Heat-bath dynamics of sequences of 4 letters with forbidden neighbours

Each site of an infinite chain holds one of a, b, c, d. There may be no string bc, bd, cb, cc, db or dd. A configuration's weight has a factor 2 for each a and 2 for each c. At rate 1 each site is redrawn given all the others. Bound the generator's gap Δ in equilibrium.

All bounds are rounded outwards (lower ones down, upper ones up). The percentage width comes from the printed bounds, as does the percentage after “at least”, which is rounded down.

Minus the generator is H = Σhᵢ, with projectors hᵢ = 1 − (conditional average over site i). In each context, with a dot for that site, the odds of a:b:c:d are
2:1:2:1 in a·a
2:1:0:0 in a·b b·a b·b
2:0:0:1 in a·c c·a c·c
1:0:1:0 in a·d d·a d·d
Elsewhere its value is forced.
The moves connect all fillings of 2 or more sites, so only constants are invariant.

Path coupling gives Δ ≥ κ if a one-site difference between two copies always heals faster, by κ, than it spreads. The same update rule extends to forbidden configurations, so the copies may pass through those. The difference heals at rate 1, and spreads at the total variation by which it shifts a neighbour's law. When the site beyond is a, b, c, d, that is:
difference | either side | worst total
a/b | 1/2, 0, 1/3, 1/2 | 1
a/c | 1/2, 1/3, 0, 1/2 | 1
a/d | 1/3, 1/3, 1/3, 0 | 2/3
b/c | 1/3, 1/3, 1/3, 0 | 2/3
b/d | 1/2, 1/3, 0, 1/2 | 1
c/d | 1/2, 0, 1/3, 1/2 | 1
So κ = 1 − 1 = 0, which fails.

H² is H plus anticommutators, and only nearby ones can be negative. They obey {hᵢ,hⱼ} ≥ −c(hᵢ + hⱼ), with c the largest canonical correlation below 1 between the two sites, given the rest. The leading cases, one for each nonzero value:
context | joint weights | c²
a··a | [[4,2,4,2], [2,1,0,0], [4,0,0,2], [2,0,2,0]] | 11664x³ − 4536x² + 513x − 16 = 0, x = 0.212
a··b | [[4,2,0,0], [2,1,0,0], [4,0,0,0], [2,0,0,0]] | 1/6
a··c | [[2,0,0,1], [1,0,0,0], [2,0,0,1], [1,0,0,0]] | 1/9
a··d | [[2,0,2,0], [1,0,0,0], [2,0,0,0], [1,0,1,0]] | 1/4
So c ≤ 1/2: H² ≥ (1 − 2c)H just fails.

The transfer matrix on a, b, c, d is [[2,1,2,1], [2,1,0,0], [2,0,0,1], [2,0,2,0]]. From (x + 1)(x³ − 4x² − 4x + 8) = 0 its top eigenvalue is 4.494, with left vector (1, 0.2862, 0.6039, 0.3569) and right (1, 0.5724, 0.6039, 0.7138). Unrounded, these give P(aa) = 0.250, P(ab) = 0.071, P(ac) = 0.151, P(ad) = 0.089, P(ba) = 0.071, P(bb) = 0.020, P(ca) = 0.151, P(cd) = 0.054, P(da) = 0.089, P(dc) = 0.054.

Upper bounds. A test function Σₓe^(ikx)uₓ gives Δ ≤ f/S, its Dirichlet form over its variance, per site. Below, [w] is 1 where the string w occurs and 0 elsewhere. For u = [c] − [d] at k = π, f sums probability × rate × |change|² over one direction of each move that contributes: a(c→a)a 0.111 × 1/3 × 1; a(c→a)d 0.0396 × 1/2 × 1; a(c→b)a 0.111 × 1/6 × 1; a(d→a)a 0.0555 × 1/3 × 1; a(d→a)c 0.0335 × 2/3 × 1; a(d→b)a 0.0555 × 1/6 × 1; a(d→c)a 0.0555 × 1/3 × 4; c(d→a) 0.0538 × 2/3 × 1; d(c→a) 0.0538 × 1/2 × 1. S is the Fourier sum of the covariances at all distances, and both come from unrounded values. The best few distinct bounds from each length of string, with k the best multiple of π/2 or π/3 for each u:
u | mean | covariance at distance 0, 1, … | k | S | f | Δ ≤
[a] | 0.561 | 0.246, −0.0649, 0.0187 | π | 0.430 | 0.203 | 0.473
[c] | 0.204 | 0.163, −0.0418, 0.0189 | π | 0.30273 | 0.12076 | 0.399
[a] − [c] | 0.356 | 0.638, −0.179, 0.0658 | π | 1.19 | 0.491 | 0.413
[c] − [d] | 0.0616 | 0.344, −0.111, 0.0374 | π | 0.680 | 0.262 | 0.386
[ab] | 0.0714 | 0.0663, −0.00510, 0.00197 | 0 | 0.0596 | 0.0493 | 0.828
[ac] | 0.151 | 0.128, −0.0227, 0.00714 | π | 0.1962 | 0.1297 | 0.662
Optimizing u on 2, 3, 4, 5 sites (6, 18, 48, 132 parameters, 0.1 s) gives Δ ≤ 0.344, 0.32826, 0.32816, 0.32816 at k = π.

Lower bounds. Let εₘ be the least nonzero level of m consecutive terms with the worst fixed boundary. Terms more than 1 apart commute, so their products are ≥ 0, and ‖h‖ ≤ 1. Squaring the block and adding its translates, as Knabe did, then gives Δ ≥ (mεₘ − 1)/(m − 1). Gosset and Mozgunov's weights j(m + 1 − j) on the terms give (35/32)(ε₅ − 1/7) at m = 5. A semidefinite program also finds a γ for which H² − γH splits into positive m-term pieces and positive distant products, so Δ ≥ γ.
m | largest matrix | εₘ ≥ | that boundary | Knabe | Gosset–Mozgunov | unknowns in the program | γ | seconds
2 | 10 | 1/2 | a…d | none | none | 15 | 0.0546 | 0.09
3 | 28 | 0.4149 | d…d | 0.122 | 0.159 | 171 | 0.304 | 0.2
4 | 76 | 0.3969 | d…d | 0.195 | 0.234 | 1449 | 0.32773 | 1
5 | 208 | 0.3755 | d…d | 0.219 | 0.254 | – | not run | 0.09

So 0.32773 ≤ Δ ≤ 0.32816, a width of 0.13% of the upper bound. The level ε₅ exceeds Δ by at least 14%.